Beyond T2 with three-electron density matrices: SbH₄⁺ with Sb–H at 2.4 Å, (8e, 8o)

The model geometry is Td, with these bond lengths in Å: each Sb–H 1.67. From there Sb–H1, Sb–H2, Sb–H3 and Sb–H4 are set to 2.4 Å, the pieces moving rigidly. H is the Coulomb Hamiltonian of 8 electrons in the 8 natural orbitals of a ¹A₁ CASSCF/def2-SVP (core potential on Sb) solution, with 9 inner orbitals (4 a₁, 1 a₂, 2 b₁, 2 b₂) kept full. This finite model is defined by its integrals in double precision, and its lower bounds say nothing about the continuum.

Orbitals (C2v labels; main atomic weights):
1 (a₁): on Sb; Sb 5s 87%, H 1s 12%
2 (a₁): σ(Sb–H); H 1s 54%, Sb 5p 45%
3 (b₁): σ(Sb–H1, Sb–H2); H1/H2 1s 54%, Sb 5p 45%
4 (b₂): σ(Sb–H3, Sb–H4); H3/H4 1s 54%, Sb 5p 45%
5 (a₁): σ*(Sb–H); H 1s 88%, Sb 5s 12%
6 (a₁): σ*(Sb–H); Sb 5p 53%, H 1s 45%
7 (b₁): σ*(Sb–H1, Sb–H2); Sb 5p 53%, H1/H2 1s 45%
8 (b₂): σ*(Sb–H3, Sb–H4); Sb 5p 53%, H3/H4 1s 45%

The determinant Φ with occupations |22220000⟩ lies at −240.9477 hartree. E is H's lowest singlet eigenvalue, in millihartree (mEh) from there, and −E will be called the correlation energy. How much of the gap that the two-electron conditions leave do the four three-electron conditions close, and which of them matter?

Energy bounds are rounded outwards (lower ones down, upper ones up). The gaps and percentages that follow come from the printed numbers, except the last sentence's shares, which are rounded to add up to 100%.

⟨H⟩ is linear in the one- and two-electron density matrices (the moments), so its minimum under conditions that every state obeys is a lower bound, here certified in interval arithmetic. The minimizing moments are called the optimum. With annihilators a, occupations n = a†a and their total N, ⟨B†B⟩ ≥ 0 for any linear combination B of monomials aa (D), a†a† (Q) or a†a (G). For aaa (T1) or a†aa (T2), the three-electron terms cancel in ⟨B†B + BB†⟩ ≥ 0. The moments are spin-invariant, and obey the sum rules ⟨X(N − 8)⟩ = ⟨XS_z⟩ = 0 for X = 1 or a†a.

Full CI (492 ¹A₁ functions) gives a state Ψ with the leading weights |22220000⟩ 0.696, |21121010⟩ 0.035, |21211001⟩ 0.035, |22202000⟩ 0.023, |22022000⟩ 0.023, |20222000⟩ 0.023. Ψ proves E ≤ −168.176 and is numerically exact, so a lower bound's gap to that is its own slack. With two-electron moments alone:
conditions | E ≥ | gap | gap over −E | seconds
DQG | −193.3 | 25.124 | 15% | 0.1
DQG+T1 | −176.47 | 8.294 | 4.9% | 0.3
DQG+T1+T2 | −169.498 | 1.322 | 0.79% | 2.2

T1 and T2 each ask only that a sum of two squares be positive. With three-electron moments as further unknowns, each square can be held positive alone: ⟨B†B⟩ ≥ 0 for B of type aaa (D3) and a†a†a† (Q3), which add up to T1, and a†aa (E3) and a†a†a (F3), which add up to T2. The sum rules, now also with X = a†a†aa, tie the 56 electron triples to the 28 pairs. The unknowns grow from 352 to 4,488, and the new conditions are matrices of these sizes, by spatial symmetry.
operators | a₁ | a₂ | b₁ | b₂
D3, Q3, spin 1/2 | 52 | 32 | 42 | 42
D3, Q3, spin 3/2 | 12 | 16 | 14 | 14
E3, F3, spin 1/2 | 160 | 96 | 128 | 128
E3, F3, spin 3/2 | 64 | 48 | 56 | 56

Each line below adds some of them to DQG+T1+T2. An eigenvalue is the least value of a condition's mean square over B with coefficients of norm 1, and the last column has those below −10⁻⁵ of the conditions left out, at the optimum found. That optimum is uncertified. Its three-electron moments do not enter ⟨H⟩ and need not be unique, so one violated inequality can sometimes be mended at no cost, even where the whole condition cannot.
added | E ≥ | gap over −E | share of the DQG+T1+T2 gap closed | seconds | eigenvalues
D3 and Q3 | −169.448 | 0.76% | 3.8% | 107 | E3 −0.012, F3 −0.011
E3 | −168.851 | 0.40% | 49% | 92 | D3 −0.00008, Q3 −0.0017, F3 −0.0038
F3 | −169.007 | 0.49% | 37% | 70 | D3 −0.0022, Q3 −0.00009, E3 −0.0044
E3 and F3 | −168.414 | 0.14% | 82% | 76 | D3 −0.00009, Q3 −0.00006
all four | −168.397 | 0.13% | 83% | 82 | –

With D3 and Q3, the optimum violates E3, for example on orbitals 1 [on Sb] and 5 [σ*(Sb–H)]. For B = a†₁↓a₅↓a₅↑, B†B = (1−n₁↓)n₅↑n₅↓ = n₅↑n₅↓ − n₁↓n₅↑n₅↓ has the mean 0.0014 in Ψ, but −0.0006 in that optimum. T2 lets this pass, because the optimum's ⟨BB†⟩ is about 0.76, which makes up for it. Imposing this inequality alone gains next to nothing.

The optima can be compared with Ψ. In this selection, n with no arrow counts both spins, and S is an orbital's spin.
rounded mean of | Ψ | all four | DQG+T1+T2 | DQG
n₁ | 1.965 | 1.964 | 1.962 | 1.923
n₂, n₃, n₄ | 1.785 | 1.784 | 1.782 | 1.779
n₅ | 0.315 | 0.316 | 0.319 | 0.326
n₆, n₇, n₈ | 0.121 | 0.122 | 0.124 | 0.138
a†₅↑a†₅↓a₂↓a₂↑ | −0.140 | −0.140 | −0.140 | −0.171
a†₇↑a†₇↓a₃↓a₃↑ | −0.124 | −0.124 | −0.126 | −0.154
a†₆↑a†₆↓a₂↓a₂↑ | −0.072 | −0.073 | −0.076 | −0.148
S₂·S₃ | −0.040 | −0.040 | −0.041 | −0.030
S₅·S₆ | −0.033 | −0.033 | −0.034 | −0.031

So −168.397 ≤ E ≤ −168.176. The three-electron conditions divide the gap by about 1.322/0.221 = 6.0, for 37 times the run time. What is left is the sum of the certificate's squares in Ψ. In the one found, before rounding, E3 holds 53%, F3 holds 40%, D3 holds 4% and Q3 holds 3%.